Delsarte–Yudin bounds for 86 axes on ℝP³ with the Coulomb repulsion 1/r

N = 86 undirected axes in ℝ⁴ act as classical particles. Two at an angle θ have the distance r = sin θ. (As unit quaternions they are orientations of a rigid body, and θ is half the rotation angle.) The energy E sums 1/r over all 3655 pairs, and E₀ is its minimum.

Bounds are rounded outwards (lower ones down, upper ones up). Gaps come from the printed bounds, and shares of the gap are rounded so that they add up.

With t = cos²θ, a pair has f(t) = 1/(1 − t)^(1/2). The zonal polynomials of ℝP³ are P₁ = (4t − 1)/3, P₂ = (16t² − 12t + 1)/5, P₃ = (64t³ − 80t² + 24t − 1)/7, P₄ = (256t⁴ − 448t³ + 240t² − 40t + 1)/9, P₅ = (1024t⁵ − 2304t⁴ + 1792t³ − 560t² + 60t − 1)/11, P₆ = (4096t⁶ − 11264t⁵ + 11520t⁴ − 5376t³ + 1120t² − 84t + 1)/13, … By the addition theorem, each structure factor S_k = 1 + (1/43) Σ_pairs P_k(t) is a sum of squares. For h = Σ c_k P_k,
E = 3698 c₀ − 43 h(1) + Σ_pairs (f − h) + 43 Σ_(k≥1) c_k S_k,
so E₀ ≥ 3698 c₀ − 43 h(1) if h ≤ f and c₁, c₂, … ≥ 0.

Where should h touch f? The uniform moments are ⟨t^j⟩ = 1/4, 1/8, 5/64, 7/128, 21/512, 33/1024, 429/16384, … If S₁ to S_m vanished, a particle's 85 partners would have Σ t^j = 86⟨t^j⟩ − 1 = 41/2, 39/4, 183/32, 237/64, 647/256, 907/512, 10255/8192, … up to j = m. Rule m, the Gauss or Radau quadrature for these sums, puts w partners at each root t of a polynomial. As f's derivatives are nonnegative, its Hermite interpolant there is an h ≤ f. Each has c_k ≥ 0, and proves E₀ ≥ 43 Σ w f. The last column is the rule's own 1 + Σ w P_(m+1)(t), which no real configuration can make negative. All entries are calculated from the unrounded t and w.
m | polynomial | t (w) | f(t) | lower bound | S_(m+1)
1 | 170t − 41 | 0.241 (85) | 1.148 | 4195 | −15
2 | t(82t − 39) | 0 (41.9), 0.476 (43.1) | 1.000, 1.381 | 4361.0 | −9.9
3 | 608t² − 426t + 33 | 0.089 (60.23), 0.612 (24.77) | 1.048, 1.605 | 4422.8 | −6.4
4 | t(176t² − 160t + 27) | 0 (27.07), 0.224 (41.6), 0.685 (16.33) | 1.000, 1.135, 1.782 | 4445.86 | −3.6
5 | 1632t³ − 1760t² + 444t − 15 | 0.040 (42.26), 0.322 (29.93), 0.717 (12.81) | 1.021, 1.214, 1.879 | 4452.43 | −0.26
6 | t(240t³ − 264t² + 70t − 3) | 0 (7.17), 0.053 (36.34), 0.329 (28.84), 0.718 (12.66) | 1.000, 1.028, 1.221, 1.883 | 4452.61 | 6.5
At m = 7, 256t⁴ + 1568t³ − 1920t² + 500t − 17 has a root outside (0, 1). Rule 6 has S₈ = −1.4, S₉ = −1.0, S₁₀ = 2.4, S₁₁ = −0.079, S₁₂ = 2.3.

For an explicit h of degree 5, round the nodes to 0.05, 0.05, 0.3, 0.3, 0.7, 0.7 (doubled where h is tangent). Calculated unrounded and shown to 5 decimals, f's divided differences are
order 0: 1.02598, 1.02598, 1.19523, 1.19523, 1.82574, 1.82574
order 1: 0.53999, 0.677, 0.85373, 1.57628, 3.0429
order 2: 0.54805, 0.70693, 1.80637, 3.66655
order 3: 0.63554, 1.69144, 4.65045
order 4: 1.62446, 4.55232
order 5: 4.5044
h = 1.02598 + 0.53999(t − 0.05) + 0.54805(t − 0.05)² + 0.63554(t − 0.05)²(t − 0.3) + 1.62446(t − 0.05)²(t − 0.3)² + 4.5044(t − 0.05)²(t − 0.3)²(t − 0.7)
= 0.99953 + 0.5229t + 0.01342t² + 2.39249t³ − 4.68169t⁴ + 4.5044t⁵
= 1.24757 + 1.06056 P₁ + 0.75953 P₂ + 0.44329 P₃ + 0.19171 P₄ + 0.04839 P₅.
Here f − h = (t − 0.05)²(t − 0.3)²(t − 0.7)² f⁽⁶⁾(ξ)/720 ≥ 0, h(1) = 3.75105 and E₀ ≥ 4452.2.

Rule 6 violates S₈ ≥ 0. Linear programs go further, with h ≤ f proved in interval arithmetic.
degree | k > 6 held at S_k ≈ 0 | nearest shells t (w) with w ≥ 0.01, uncertified | lower bound | next S_k ≤ −0.002 (k ≤ 22) | seconds
8 | 8 | 0.065 (33.52), 0.337 (27.73), 0.719 (12.49) | 4452.79 | S₉ = −2.3 | 0.07
9 | 8, 9 | 0.152 (16.49), 0.362 (23.13), 0.722 (12.12) | 4453.13 | S₁₀ = −1.1 | 0.09
10 | 8, 9, 10 | 0.22 (15.12), 0.383 (18.43), 0.724 (11.93) | 4453.26 | S₁₃ = −0.94 | 0.08
13 | 8, 9, 10, 13 | 0.229 (14.97), 0.385 (17.78), 0.724 (11.92) | 4453.26 | S₁₆ = −0.89 | 0.1
22 | 8, 9, 10, 13, 16 | 0.233 (14.76), 0.386 (17.57), 0.724 (11.91) | 4453.27 | – | 0.1

The best of 1000 numerical descents has, numerically, 86 inequivalent sites, with t from 8×10⁻⁸ to 0.787. Its verified energy gives 4453.27 ≤ E₀ ≤ 4454.33. Random positions average 4653.7, so the correlation energy (the amount that the upper bound saves) is 199.4. Relative to the correlation energy, the gap is 130% at degree 1, 47% at 2, 16% at 3, 4.2% at 4, 0.95% at 5, 0.86% at 6, 0.77% at 8, 0.60% at 9, 0.54% at 10, 0.54% at 13 and 0.53% at 22.

Of the remaining gap of 1.06, Σ (f − h) supplies 59.1% (all shares are uncertified, and from unrounded values). Here the trial's pairs are assigned to the relaxed optimum's nearest shell in t:
r | partners, relaxed | partners, trial | share of gap
0.526 | 11.9 | 12.19 | 53.1%
0.784 | 17.6 | 17.21 | 5.6%
0.876 | 14.8 | 14.65 | 0.3%
0.964 | 14.5 | 14.88 | 0.1%
0.984 | 19.6 | 15.3 | under 0.1%
1.000 | 6.59 | 10.77 | under 0.1%
The S_k supply 40.9%, with 3.2% from those that the next table leaves out. Forbidding P_k at degree 22 adds the last column to the relative gap. A 0 means zero within the solvers' tolerance.
k | c_k | relaxed S_k | trial S_k | share of gap | loss
1 | 1.07 | 0 | 0.00015 | 0.7% | 344%
2 | 0.775 | 0 | 0.00043 | 1.4% | 111%
4 | 0.208 | 0 | 0.0042 | 3.6% | 14%
5 | 0.0558 | 0 | 0.019 | 4.3% | 3.2%
6 | 0 | 0.68 | 1.2 | 0% | 0
7 | 0 | 4.6 | 3.6 | 0% | 0
8 | 0.0105 | 0 | 0.30 | 13.0% | 0.26%
9 | 0.0103 | 0 | 0.20 | 8.4% | 0.21%
10 | 0.00369 | 0 | 0.42 | 6.3% | 0.054%

No slack term can exceed the gap, so a ground state has every r ≥ 0.23 (by interval bounds on the last f − h; the trial's least is 0.462) and S₁ ≤ 1.06/(43c₁) ≤ 0.024.